Temple and Lehmann bounds for a Coulomb-plus-square-root potential for strangeonium in the s wave

In the continuum in three dimensions, H = −2∇² + V(r), in GeV and GeV⁻¹, for two quarks of mass 0.5, with V(r) = −0.35/r + 0.7√r. Bound the lowest level E with ℓ = 0, using N-term polynomials in r times r e^(−0.4r) or in r² times r e^(−0.06r²) as reduced radial functions. Errors are relative to the kinetic energy.

Bounds are rounded outwards (lower ones down, upper ones up), and Temple's parameter ρ is rounded down. Errors and the gap come from the printed numbers.

Temple's bound, E ≥ ⟨H⟩ − σ²/(ρ − ⟨H⟩) with σ² = ⟨H²⟩ − ⟨H⟩², follows from (H − E)(H − ρ) ≥ 0. It needs a ρ above ⟨H⟩ and no higher than the rest of this sector's spectrum. Interval arithmetic shows V ≥ 2.3394 − 0.00889542/sinh²(0.17r) − 1.734 sech²(0.17r). That Pöschl–Teller potential, a constant plus 2[α²s(s − 1)/sinh²(αr) − α²b(b + 1) sech²(αr)] with α = 0.17, s = 0.81 and b = 5, adds 2[−α²(b − s − 2n)²] to that constant for n nodes. It therefore has its second level at 2.3394 + 2[−(0.17·2.19)²] ≈ 2.0622, so take ρ = 2.06. For reference, node counting gives 1.4426857 < E < 1.4426858, with a kinetic energy near 0.377. The tables give the N-term Ritz upper bound, that state's variance and Temple bound, and Lehmann's lower bound. Brackets give errors from the middle of the node count's interval.

For u = r e^(−0.4r), Hu/u = 1.25/r − 0.32 + 0.7√r. ⟨1/r⟩ = 2/5 = 0.4 and ⟨√r⟩ = 15√5 √π/32 ≈ 1.85781, so ⟨H⟩ ≈ 1.48047. The square is 1.5625/r² − 0.8/r + 1.75/√r + 0.1024 − 0.448√r + 0.49r, so ⟨H²⟩ ≈ 0.5000 − 0.3200 + 1.0404 + 0.1024 − 0.8323 + 1.8375 ≈ 2.3280 and σ² ≈ 0.1362. Temple subtracts 0.1362/0.5795 ≈ 0.2350.
With u normalized and ru added, the matrices of 1, H and H² are S ≈ [[1, 3.75], [3.75, 18.75]], H ≈ [[1.48047, 5.73954], [5.73954, 32.6912]] and G ≈ [[2.32797, 8.62251], [8.62251, 60.7287]]. From the unrounded entries, Ritz's equation is λ² − 3.71272λ + 3.29725 ≈ 0. Lehmann's bound, the best Temple bound in the span, is the root below ρ of det(G − ρH − λ(H − ρS)), here λ² − 9.12976λ + 10.8732 ≈ 0.
N | Ritz | its σ² | its Temple bound | Lehmann
1 | 1.481 (10%) | 0.1362 | 1.245 (52%) | 1.245 (52%)
2 | 1.471 (7.5%) | 0.225 | 1.088 (94%) | 1.408 (9.2%)
3 | 1.455 (3.3%) | 0.0663 | 1.345 (26%) | 1.4370 (1.5%)
4 | 1.4443 (0.43%) | 0.00410 | 1.4376 (1.3%) | 1.4412 (0.39%)
6 | 1.44283 (0.038%) | 0.00269 | 1.4384 (1.1%) | 1.44207 (0.16%)
8 | 1.442698 (0.0032%) | 0.0000765 | 1.44257 (0.031%) | 1.442645 (0.011%)
At N = 8 (60 ms), the Ritz state's innermost 1% of probability carries 55% of σ², and its outermost 1% carries 25%. The node count's ρ = 2.118 would take Lehmann's bound to 1.442659 (0.0071%).

For u = r e^(−0.06r²), Hu/u = −0.35/r + 0.72 + 0.7√r − 0.0288r². ⟨1/r⟩ = 0.4√3/√π ≈ 0.390882, ⟨√r⟩ ≈ 1.76200 and ⟨r²⟩ = 25/2 = 12.5, so ⟨H⟩ ≈ 1.45659. The square is 0.1225/r² − 0.504/r − 0.49/√r + 0.5184 + 1.008√r + 0.51016r − 0.041472r² − 0.04032r^(5/2) + 0.00082944r⁴, so ⟨H²⟩ ≈ 0.029400 − 0.197005 − 0.294963 + 0.518400 + 1.776092 + 1.661770 − 0.518400 − 1.036053 + 0.216000 ≈ 2.15524 and σ² ≈ 0.03359. Temple subtracts 0.03359/0.6034 ≈ 0.05567.
Adding r²u gives S ≈ [[1, 12.5], [12.5, 260.417]], H ≈ [[1.45659, 18.347], [18.347, 461.952]] and G ≈ [[2.15524, 27.3769], [27.3769, 867.441]]. From the unrounded entries, Ritz's equation is λ² − 3.67294λ + 3.22812 ≈ 0. Lehmann's is λ² − 4.10993λ + 3.79533 ≈ 0.
N | Ritz | its σ² | its Temple bound | Lehmann
1 | 1.4566 (3.7%) | 0.0336 | 1.400 (11%) | 1.400 (11%)
2 | 1.4564 (3.6%) | 0.0337 | 1.400 (11%) | 1.401 (11%)
3 | 1.4463 (0.96%) | 0.0193 | 1.414 (7.6%) | 1.421 (5.8%)
4 | 1.4454 (0.72%) | 0.0171 | 1.417 (6.8%) | 1.421 (5.8%)
6 | 1.4438 (0.30%) | 0.0120 | 1.424 (5.0%) | 1.427 (4.2%)
8 | 1.44330 (0.16%) | 0.00957 | 1.427 (4.2%) | 1.430 (3.4%)
At N = 8 (70 ms), the Ritz state's innermost 1% of probability carries 74% of σ², and its outermost 1% carries 2%.

With ρ = 2.06, the tables give at best 1.442645 ≤ E ≤ 1.442698, a gap of 0.014%.